Delsarte–Yudin bounds for 56 pure states on ℂP³ with the long-range repulsion −√r

N = 56 pure states of a system with 4 levels act as classical particles. Unit vectors x and y have the distance r = √(1 − |⟨x,y⟩|²). The energy E sums −√r over all 1540 pairs, and E₀ is its minimum.

Bounds are rounded outwards (lower ones down, upper ones up). Gaps come from the printed bounds, and shares of the gap are rounded so that they add up.

With t = |⟨x,y⟩|², a pair has f(t) = −(1 − t)^(1/4). The zonal polynomials of ℂP³ are P₁ = (4t − 1)/3, P₂ = (15t² − 10t + 1)/6, P₃ = (56t³ − 63t² + 18t − 1)/10, P₄ = (210t⁴ − 336t³ + 168t² − 28t + 1)/15, … By the addition theorem, each structure factor S_k = 1 + (1/28) Σ_pairs P_k(t) is a sum of squares. For h = Σ c_k P_k,
E = 1568 c₀ − 28 h(1) + Σ_pairs (f − h) + 28 Σ_(k≥1) c_k S_k,
so E₀ ≥ 1568 c₀ − 28 h(1) if h ≤ f and c₁, c₂, … ≥ 0.

Where should h touch f? The uniform moments are ⟨t^j⟩ = 1/4, 1/10, 1/20, 1/35, … If S₁ to S_m vanished, a particle's 55 partners would have Σ t^j = 56⟨t^j⟩ − 1 = 13, 23/5, 9/5, 3/5, … up to j = m. Rule m, the Gauss or Radau quadrature for these sums, puts w partners at each root t of a polynomial. As f's derivatives are nonnegative, its Hermite interpolant there is an h ≤ f. Each has c_k ≥ 0, and proves E₀ ≥ 28 Σ w f. The last column is the rule's own 1 + Σ w P_(m+1)(t), which no real configuration can make negative. All entries are calculated from the unrounded t and w.
m | polynomial | t (w) | f(t) | lower bound | S_(m+1)
1 | 55t − 13 | 0.236 (55) | −0.9348 | −1439.61 | −3.8
2 | t(65t − 23) | 0 (18.26), 0.354 (36.74) | −1.000, −0.8966 | −1433.602 | −0.96
3 | 75t² − 35t + 2 | 1/15 (27), 2/5 (28) | −0.9829, −0.8801 | −1433.0798 | 1.6
At m = 4, the rule has a root outside (0, 1). Rule 3 has S₅ = 1.6, S₆ = 0.082, S₇ = 1.4, S₈ = 1.1, S₉ = 0.89, and nothing negative up to k = 16, so by duality those degrees add nothing.

For an explicit h of degree 3, round the nodes to 0.1, 0.1, 0.4, 0.4 (doubled where h is tangent). Calculated unrounded and shown to 7 decimals, f's divided differences are
order 0: −0.9740037, −0.9740037, −0.8801117, −0.8801117
order 1: 0.2705566, 0.3129734, 0.3667132
order 2: 0.1413892, 0.1791329
order 3: 0.1258121
h = −0.9740037 + 0.2705566(t − 0.1) + 0.1413892(t − 0.1)² + 0.1258121(t − 0.1)²(t − 0.4)
= −1.0001488 + 0.2536018t + 0.065902t² + 0.1258121t³
= −0.9238675 + 0.263592 P₁ + 0.0829762 P₂ + 0.0224664 P₃.
Here f − h = (t − 0.1)²(t − 0.4)² f⁽⁴⁾(ξ)/24 ≥ 0, h(1) = −0.5548329 and E₀ ≥ −1433.089.

The best of 918 numerical descents has, numerically, 56 inequivalent sites, with t from 3×10⁻⁷ to 0.516. Its verified energy gives −1433.0798 ≤ E₀ ≤ −1433.0151. Random positions average −1421.54, so the correlation energy (the amount that the upper bound saves) is 11.48. Relative to the correlation energy, the gap is 57% at degree 1, 5.1% at 2 and 0.56% at 3.

Of the remaining gap of 0.0647, Σ (f − h) supplies 86.6% (all shares are uncertified, and from unrounded values). Here the trial's pairs are assigned to the relaxed optimum's nearest shell in t:
r | partners, relaxed | partners, trial | share of gap
0.775 | 28.0 | 28 | 52.5%
0.966 | 27.0 | 27 | 34.1%
The S_k supply 13.4%. Forbidding P_k at degree 3 adds the last column to the relative gap. A 0 means zero within the solvers' tolerance.
k | c_k | relaxed S_k | trial S_k | share of gap | loss
1 | 0.263 | 0 | 2.0×10⁻⁶ | under 0.1% | 740%
2 | 0.0824 | 0 | 0.00059 | 2.1% | 57%
3 | 0.0213 | 0 | 0.012 | 11.3% | 4.5%

No slack term can exceed the gap, so a ground state has every r ≥ 0.31 (by interval bounds on the last f − h; the trial's least is 0.696) and S₁ ≤ 0.0647/(28c₁) ≤ 0.0088.